The 3pπ level of OH⁸⁺ at R = 2 bohr

An electron in ℝ³ has H = −½Δ − 8/r_A − 1/r_B in atomic units, with A and B fixed 2 apart. In ξ = (r_A+r_B)/2 and η = (r_B−r_A)/2, 3pπ has axial angular momentum m = 1, one node in ξ and no node in η. We enclose the 3pπ eigenvalue E.

Bounds are rounded outwards (lower ones down, upper ones up). Gaps and percentages come from the printed numbers, unless stated otherwise.

At R = 0 the level is the 3p state of charge 9, at −9/2. At large R, 3pπ becomes A's n = 3 parabolic state with n₁ = 1, n₂ = 0, at −32/9. The multipole series −32/9 − 1/R + 9/(16R²) + 9/(64R³) estimates −3.897, without proof.

With E = −(1/2)p², 2r_Ar_B(H−E) splits into
X = −∂(ξ²−1)∂ + 1/(ξ²−1) + p²(ξ²−1) − 18ξ on ξ > 1 and Y = −∂(1−η²)∂ + 1/(1−η²) + p²(1−η²) − 14η on |η| < 1.
Let α be X's second eigenvalue, and β Y's lowest. Both grow with p, and they cancel at the p of 3pπ. So any p and λ with α ≥ λ ≥ −β prove E ≥ −(1/2)p², and the reverse inequalities prove the reverse.

For a lower bound take p = 2.81 and λ = 0, and put ν = 18/2p = 900/281 and x = 5.62(ξ−1). Expand in Laguerre functions, f = √x e^(−x/2) Σ cₖLₖ⁽¹⁾(x), whose squared norms go as the binomials C(k+1,1). X is the diagonal 11.24(k+1) − ν(ν−1) − 18, plus D†D with D = x d/dx + x/2 − 619/281, minus 2.81/(x+11.24). D†D is a sum of squares that link neighbouring k. The last term is −1/4 plus more squares, since f²x/(x+11.24) is the minimum of (f−d)² + xd²/11.24 over a second series d with coefficients dₖ. Dropping the squares that reach k ≥ 3 can only lower X. It leaves a diagonal tail ≥ 19.6 and this form, exact in the proof and rounded here:
−14.07c₀² − 5.651c₁² + 25.24c₂² + (1.703c₀ + 2c₁)² + 2(0.7028c₁ + 3c₂)² + 0.25(c₀ − d₀)² + 0.5(c₁ − d₁)² + 0.75(c₂ − d₂)² + 0.04448(d₀ − d₁)² + 0.1335(d₁ − d₂)².
Gaussian elimination, here and below on the exact form, gives the pivots 0.294 (d₀), −11.1 (c₀), 0.671 (d₁), 0.490 (c₁), 0.836 (d₂), 7.66 (c₂). Each negative one counts an eigenvalue under λ, and with one negative pivot, α ≥ 0.

On series Σ (2l+1)uₗPₗ⁽¹⁾(η) of associated Legendre functions, Y has the form Σ C(l+1,2)[(2l+1)(l²+l−14)uₗ² + 14(l+2)(uₗ−uₗ₊₁)² + 7.8961(l+2)(l+3)(uₗ−uₗ₊₂)²/(2l+3)]. Dropping the squares that reach l ≥ 7 leaves a tail ≥ 42 and this symmetric 6×6 band matrix:
l | diagonal | to l+1 | to l+2 | pivot
1 | 24.95 | −42 | −18.95 | 25.0
2 | 157.7 | −168 | −67.68 | 87.0
3 | 680.9 | −420 | −157.9 | 207
4 | 2169 | −840 | −301.5 | 517
5 | 5108 | −1470 | – | 1822
6 | 9415 | – | – | 6545
With no negative pivot, β ≥ 0 and E ≥ −(1/2)(2.81)² ≥ −3.949.

For an upper bound keep every square, but set the coefficients with k ≥ 3 or l ≥ 7 to zero, which can only raise α and β. At p = 2.79, λ = −0.1 and ν = 100/31, X + 0.1 gives
−14.17c₀² − 6.020c₁² + 24.45c₂² + (1.726c₀ + 2c₁)² + 2(0.7258c₁ + 3c₂)² + 3(−0.2742c₂)² + 0.25(c₀ − d₀)² + 0.5(c₁ − d₁)² + 0.75(c₂ − d₂)² + 0.04480(d₀ − d₁)² + 0.1344(d₁ − d₂)² + 0.2688d₂²,
with pivots 0.295 (d₀), −11.2 (c₀), 0.673 (d₁), 0.212 (c₁), 1.08 (d₂), −47.6 (c₂), so α < −0.1. Y − 0.1 gives Σ C(l+1,2)[(2l+1)(l²+l−14.1)uₗ² + 14(l+2)(uₗ−uₗ₊₁)² + 7.7841(l+2)(l+3)(uₗ−uₗ₊₂)²/(2l+3)], which is about −673 at (u₁, u₂, u₃, u₄, u₅, u₆) = (50, 25, 10, 3, 1, 0). So β < 0.1 and E < −3.892.

Keeping N Laguerre and L Legendre terms, and tuning p, gives these bounds on E. The spreads are the distances between the two bounds on α, and on β, at the true p.
N | L | α spread | β spread | lower | upper | gap/(−E) | time
0 | 0 | – | – | −8.44 | none | – | 7 ms
3 | 2 | 0.001 | 12 | −6.43 | −3.43 | 76% | 9 ms
3 | 4 | 0.001 | 2 | −4.26 | −3.89 | 9.4% | 10 ms
3 | 6 | 0.001 | 0.02 | −3.9288 | −3.9246 | 0.11% | 8 ms
3 | 8 | 0.001 | 7×10⁻⁵ | −3.92511 | −3.92486 | 0.0064% | 10 ms
4 | 8 | 2×10⁻⁵ | 7×10⁻⁵ | −3.924961 | −3.924943 | 0.00046% | 10 ms
5 | 10 | 8×10⁻⁷ | 8×10⁻⁸ | −3.92494588 | −3.92494571 | 4.3×10⁻⁶% | 10 ms
The first row, with no squares, solves 8p + 9/p − 81/p² = 30.25. With long cuts but one whole group of squares omitted, the bound is −5.09 without 14(1−η) (30% too low), −4.92 without p²(1−η²) (25% too low), −4.43 without D†D (13% too low) and −3.936 without the differences of the dₖ (0.28% too low). The estimate −3.897 was 0.71% too high.

Uncertified, the eigenfunctions of X and Y for 3pπ have ⟨ξ⟩ = 1.697, ⟨ξ²⟩ = 3.203, ⟨η⟩ = 0.706 and ⟨η²⟩ = 0.539. So ⟨1/r_A⟩ = (1.697 + 0.706)/(3.203 − 0.539) = 0.902, ⟨1/r_B⟩ = (1.697 − 0.706)/(3.203 − 0.539) = 0.372. Their unrounded values give ⟨−½Δ⟩ = 3.66 and, by the virial theorem, dE/dR = 0.13.

Stretching OH⁸⁺ in 3pπ, cuts that reach a gap of 0.01% before rounding give:
R | p | N | L | E
1 | 1.4 | 4 | 6 | [−4.1207, −4.1205]
2 | 2.8 | 3 | 8 | [−3.9252, −3.9248]
3 | 4.2 | 3 | 9 | [−3.8280, −3.8277]
5 | 6.8 | 3 | 11 | [−3.7331, −3.7329]
8 | 11 | 3 | 13 | [−3.6719, −3.6716]
15 | 20 | 3 | 17 | [−3.6200, −3.6196]